A band-filling lower bound for the infinite-U Hubbard model on the dimerized zigzag ladder at n = 1/3

Spin-½ electrons move on an infinite one-dimensional lattice with sites A and B in each cell, and the operators c are projected so that no site is doubly occupied. Each cell's bonds, with the far end's cell offset in brackets, are of three types:
  α (strong): A–B, with t = −1
  β (weak): B–A(1), with t = −0.8
  γ (second neighbours): A–A(1), B–B(1), with t = 0.2
Each site has four bonds.

  H = −Σ_bonds t T_ij,

with T_ij = Σ_σ (c†_iσ c_jσ + h.c.) and n_i = n_i↑ + n_i↓. There are n = 1/3 electrons per site, or 2/3 per cell, and e is the ground-state energy per site. How well does Pauli's principle for the projected operators bound e?

Bounds are rounded outwards (lower ones down, upper ones up), and a tiny safety margin can shift even round values. Gaps and percentages come from the printed numbers.

All sites are equivalent, so a ground state averaged over lattice symmetries and spin rotations has ⟨n_iσ⟩ = 1/6. The projected operators obey {c_iσ, c†_jσ} = δ_ij (1 − n_i,−σ), so a level ε of the hopping matrix holds at most 5/6 of an electron of each spin. For any μ,
  e ≥ (1/3)μ + 2 avg f(ε), with f = min(0, τ) and τ = (5/6)(ε − μ),
where avg is the mean over the levels.

At wave number k the levels solve ε² + (0.8 cos k)ε − 1.56 − 1.6 cos k + 0.08 cos 2k = 0. Let w sum the products of t over the walks of j steps from A to each site. By j:
    1: −1 on B; −0.8 on B(−1); 0.2 on A(−1), A(1). Σw² = 1.72.
    2: 1.72 on A; 0.8 on A(−1), A(1); −0.4 on B(−1), B(1); −0.32 on B(−2), B; 0.04 on A(−2), A(2). Σw² = 4.7664.
    3: −2.52 on B; −2.304 on B(−1); 1.008 on A(−1), A(1); 0.96 on A; −0.896 on B(1); −0.76 on B(−2); 0.48 on A(−2), A(2); −0.12 on B(2); −0.096 on B(−3); 0.008 on A(−3), A(3). Σw² = 16.477504.
    4: 4.7664 on A; 3.2 on A(−1), A(1); −2.432 on B(−1); −2.4064 on B; −1.92 on B(1); −1.7664 on B(−2); 1.04 on A(−2), A(2); −0.6656 on B(2); −0.544 on B(−3); 0.192 on A(−3), A(3); −0.032 on B(3); −0.0256 on B(−4); 0.0016 on A(−4), A(4). Σw² ≈ 64.688.
The moment M_j = avg ε^j is (−1)^j w at the start, and M_2j = Σw². These and longer walks give M_1 = 0, M_2 = 1.72, M_3 = −0.96, M_4 = 4.7664, M_5 = −5.632, M_6 = 16.477504, M_7 ≈ −26.891 and M_8 ≈ 64.688. Numbers marked ≈ are rounded from exact fractions, which the later steps use.

A site's |t| add up to 2.2, so x = ε/2.2 lies in [−1, 1], and any polynomial p(x) ≤ f there gives a bound. It suffices that p ≤ 0 and p ≤ τ, which exact root isolation confirms. The mean of x^j is M_j/2.2^j, shown rounded where it is long.
  μ = −2.2: τ = (5/6)ε + 11/6, p = −0.001, and −11/15 + 2(−0.001) gives e ≥ −0.7354.
  μ = −1.6: τ = (5/6)ε + 4/3, p = −0.462x⁴ + 0.208x³ + 0.139x² − 0.037x − 0.015, and −8/15 + 2(−0.015 + 0.139 × 43/121 + 0.208 × (−0.090158) − 0.462 × 0.20347) gives e ≥ −0.6901.
  μ = −1.7: τ = (5/6)ε + 17/12, p = −0.283x⁶ + 0.284x⁵ + 0.027x⁴ − 0.087x³ + 0.01x² + 0.006x − 0.002, and −17/30 + 2(−0.002 + 0.01 × 43/121 − 0.087 × (−0.090158) + 0.027 × 0.20347 + 0.284 × (−0.10928) − 0.283 × 0.14533) gives e ≥ −0.6813.
For the last, with each entry rounded from its exact value:
ε | τ | f | p
−2.2 | −0.417 | −0.417 | −0.451
−1.65 | 0.042 | 0 | −0.073
−1.1 | 0.500 | 0 | −0.003
−0.55 | 0.958 | 0 | −0.002
0 | 1.417 | 0 | −0.002
0.55 | 1.875 | 0 | −0.001
1.1 | 2.333 | 0 | −0.001
1.65 | 2.792 | 0 | −0.003
2.2 | 3.250 | 0 | −0.045

Upper bounds come from trial states. Uncorrelated sites, filled at random, have energy 0. A Fermi sea with one fixed spin direction on each site (a net spin of 0.17 per site) gives e ≤ −0.5529. Matrix-product states of bond dimension 16, 40 and 100 give e ≤ −0.5713, −0.5722 and −0.5723. A gap is the distance from a lower bound to −0.5723, relative to the energy 0.5723 gained over the uncorrelated sites.

Higher degrees use longer walks:
highest degree allowed | μ | lower bound | gap | seconds
2 | −2.2 | −0.7354 | 28% | 0.1
4 | −1.6 | −0.6901 | 21% | <0.1
6 | −1.7 | −0.6813 | 19% | <0.1
8 | −1.58 | −0.6732 | 18% | <0.1
12 | −1.59 | −0.6673 | 17% | 0.1
16 | −1.59 | −0.6656 | 16% | 0.2
24 | −1.59 | −0.6641 | 16% | 0.5

Without the projection, the degree-24 bound on the free band is −0.6850, a gap of 20%. The table's last row closes 19% of that.

Anderson's bound instead spreads one cell of H − μN over equivalent terms of an operator h on the sites A0 B0 A1 B1 A2 B2, numbered from 1, and takes its lowest level over all particle numbers. Sites are named by position, so B1 is site B of cell 1. The best weights, at μ = −0.72, round to
  h = 0.3(T_12 + T_56)/2 + 0.7 T_34 + 0.8(T_23 + T_45)/2 − 0.18(T_13 + T_46)/2 − 0.22(T_24 + T_35)/2 − 0.03(n_1 + n_6)/2 + 0.39(n_2 + n_5)/2 + 1.08(n_3 + n_4)/2.
With 0, 1, 2, … electrons the lowest levels are about 0.00, −0.57, −0.746, −0.746, −0.54, 0.02, 1.44. The proved minimum gives e ≥ [−0.7460 − 0.72 × 2/3]/2 = −0.6130.
Below, n varies, and new upper bounds are from mean-field states.
n | no projection | degree 24 | cluster | upper bound
1/8 | −0.2729 | −0.2725 | −0.2751 | −0.2643
1/4 | −0.5299 | −0.5235 | −0.4981 | −0.4694
1/3 | −0.6850 | −0.6641 | −0.6130 | −0.5723
1/2 | −0.9411 | −0.8313 | −0.6773 | −0.5839
3/4 | −1.1563 | −0.6399 | −0.4638 | −0.3420
7/8 | −1.1843 | −0.3456 | −0.2510 | −0.1742
The cluster beats the degree-24 bound at n = 1/4, 1/3, 1/2, 3/4 and 7/8.

Result: −0.6130 ≤ e ≤ −0.5723, a gap of 7.1%. The lower bound comes from the cluster, as worked above. The best mean-field energy found, −0.5529, is too high by 0.0194 to 0.0601.